Ground-state bootstrap of a Kerr oscillator with four-photon driving

A bosonic mode a has, with no cut-off on the number of quanta,
  H = 0.25a†³a³ + 0.5a†²a² − 3a†a + 0.1(a†⁴ + a⁴) + 0.25(a†²a + a†a²).
Bound its lowest eigenvalue E₀ on both sides.

Bounds, including derived ones, are rounded outwards (lower ones down, upper ones up). Widths and growth factors come from the printed numbers, and keep two significant digits.

Means are taken in a ground state, averaged over complex conjugation, so they are real. The equation of motion is
  [a, H] = 0.75a†²a³ + 0.4a†³ + a†a² + 0.5a†a + 0.25a² − 3a
For y(m, n) = ⟨a†ᵐaⁿ⟩, stationarity is the recursion
  0.75(m − n) y(m + 2, n + 2) − 0.4n y(m + 3, n − 1) + 0.25(m − n)(3m + 3n + 1) y(m + 1, n + 1) + 0.4m y(m − 1, n + 3) + 0.25(m − 2n) y(m + 1, n) + 0.25(2m − n) y(m, n + 1) − 0.6n(n − 1) y(m + 2, n − 2) + 0.25(m − n)(m² + mn + n² − m − n − 12) y(m, n) + 0.6m(m − 1) y(m − 2, n + 2) − 0.25n(n − 1) y(m, n − 1) + 0.25m(m − 1) y(m − 1, n) − 0.4n(n − 2)(n − 1) y(m + 1, n − 3) + 0.4m(m − 2)(m − 1) y(m − 3, n + 1) − 0.1n(n − 3)(n − 2)(n − 1) y(m, n − 4) + 0.1m(m − 3)(m − 2)(m − 1) y(m − 4, n) = 0
Some of its first cases, as ⟨[O, H]⟩ = 0, are
  O = a: 0.75⟨a†²a³⟩ + 0.4⟨a³⟩ + ⟨a†a²⟩ + 0.25⟨a²⟩ + 0.5⟨a†a⟩ − 3⟨a⟩ = 0
  O = a²: 1.5⟨a†²a⁴⟩ + 4.3⟨a†a³⟩ + 0.5⟨a³⟩ + ⟨a†a²⟩ − 3.8⟨a²⟩ + 0.5⟨a⟩ = 0
  O = a†a²: 0.75⟨a†³a⁴⟩ − 0.4⟨a⁵⟩ + 0.8⟨a†a⁴⟩ + 2.5⟨a†²a³⟩ + 0.75⟨a†²a²⟩ + 1.2⟨a³⟩ − 2⟨a†a²⟩ + 0.5⟨a†a⟩ = 0
  O = a³: 2.25⟨a†²a⁵⟩ + 7.5⟨a†a⁴⟩ + 1.2⟨a†²a³⟩ + 0.75⟨a⁴⟩ + 1.5⟨a†a³⟩ − 4.5⟨a³⟩ + 3.6⟨a†a²⟩ + 1.5⟨a²⟩ + 2.4⟨a⟩ = 0
No operator lowers the ground energy, so ⟨O†[H, O]⟩ ≥ 0:
  O = a: −0.75⟨a†³a³⟩ − 0.4⟨a⁴⟩ − ⟨a†²a²⟩ − 0.75⟨a†a²⟩ + 3⟨a†a⟩ ≥ 0
  O = a†: 0.75⟨a†³a³⟩ + 0.4⟨a⁴⟩ + 3.25⟨a†²a²⟩ + 0.75⟨a†a²⟩ − ⟨a†a⟩ + ⟨a⟩ − 3 ≥ 0
  O = a†a: −1.6⟨a⁴⟩ − 0.25⟨a†a²⟩ ≥ 0
  O = a²: −1.5⟨a†⁴a⁴⟩ − 0.8⟨a†a⁵⟩ − 3.5⟨a†³a³⟩ − 1.5⟨a†²a³⟩ − 1.2⟨a⁴⟩ + 5⟨a†²a²⟩ − 0.5⟨a†a²⟩ ≥ 0
  O = a†²: 1.5⟨a†⁴a⁴⟩ + 0.8⟨a†a⁵⟩ + 15.5⟨a†³a³⟩ + 1.5⟨a†²a³⟩ + 2.8⟨a⁴⟩ + 34⟨a†²a²⟩ + 7.5⟨a†a²⟩ + ⟨a†a⟩ + 6⟨a⟩ − 10 ≥ 0

For a short certificate, H equals −6.9 + v†Gv, where the positive pivots of G's Gaussian elimination show that it is a sum of squares:
  v = (a³, a†a², a†a, a, a†, 1), G = [0.086, 0, 0, −0.0171, 0.1, 0; 0, 0.164, 0, −0.216, 0.0171, 0.228; 0, 0, 0.768, −0.106, 0.128, −2.15; −0.0171, −0.216, −0.106, 0.357, −0.0171, 0.116; 0.1, 0.0171, 0.128, −0.0171, 0.175, −0.244; 0, 0.228, −2.15, 0.116, −0.244, 6.725], pivots ≈ 0.086, 0.16, 0.77, 0.054, 0.0017, 0.12
So E₀ ≥ −6.9.

By themselves, squares O†O with O above degree 3 add nothing, since their leading terms can't cancel. They count in the rows that impose both ⟨O†O⟩ ≥ 0 and ⟨O†[H, O]⟩ ≥ 0. The table has the least and greatest ⟨H⟩ that the constraints allow, for all O up to a degree, from exactly checked semidefinite duals. The width between them is relative to 2.12, the best upper bound's gain over the best coherent state, whose energy is about −3.864.

constraints | free moments | lower | upper | width | seconds
squares only | 15 | −6.064 | none | — | 0.03
both, degree 3 | 19 | −6.064 | −2.00 | 1.9 | 0.08
both, degree 4 | 24 | −6.024 | −3.15 | 1.4 | 0.1
both, degree 5 | 29 | −5.979374 | −5.9779 | 7.0×10⁻⁴ | 0.2
both, degree 6 | 34 | −5.97935592 | −5.9793511 | 2.3×10⁻⁶ | 0.6
both, degree 7 | 39 | −5.97935592 | −5.97935591 | 4.7×10⁻⁹ | 1

A trial state with 70 oscillator states gives E₀ ≤ −5.97935591. With constraints left out at degree 5, each bound's distance from the opposite end of the best interval, [−5.97935592, −5.97935591], grows by the factor in brackets:

restriction | lower | upper
O above degree 3 only annihilates | −6.026 (×2600) | −3.23 (×1900)
O above degree 3 has at most one creation operator | −6.017 (×2100) | −3.24 (×1900)
⟨O†[H, O]⟩ ≥ 0 only to degree 4, stationarity kept | −5.98008 (×40) | −5.01 (×670)
⟨O†O⟩ only to degree 4 | −5.993 (×750) | −5.84 (×96)

With ⟨H⟩ at most the trial state's energy, the constraints bound other means, beside uncertified values.

mean of | certified at degree 5 | an optimum with squares only
a†a | [2.52719, 2.52736] | 2.58
a†²a² | [4.24442, 4.24511] | 4.34
a† + a | [−2.31866, −2.31834] | −2.07
a†² + a² | [1.10741, 1.10756] | 0.94

The best coherent state, rounded to a = −1 − 0.9i, gives E₀ ≤ −3.855. On the Fock states |1⟩, |2⟩, |3⟩, |4⟩, |6⟩,
  H = [−3, 0.25√2, 0, 0, 0; 0.25√2, −5, 0.5√3, 0, 0.6√10; 0, 0.5√3, −4.5, 1.5, 0; 0, 0, 1.5, 0, 0; 0, 0.6√10, 0, 0, 27],
and the vector (−0.12, 1, −0.86, 0.22, −0.06) gives E₀ ≤ −5.893. The ratio ⟨a†²a²⟩/⟨a†a⟩² is in [0.6644, 0.6647], so the number distribution is narrower than Poisson's.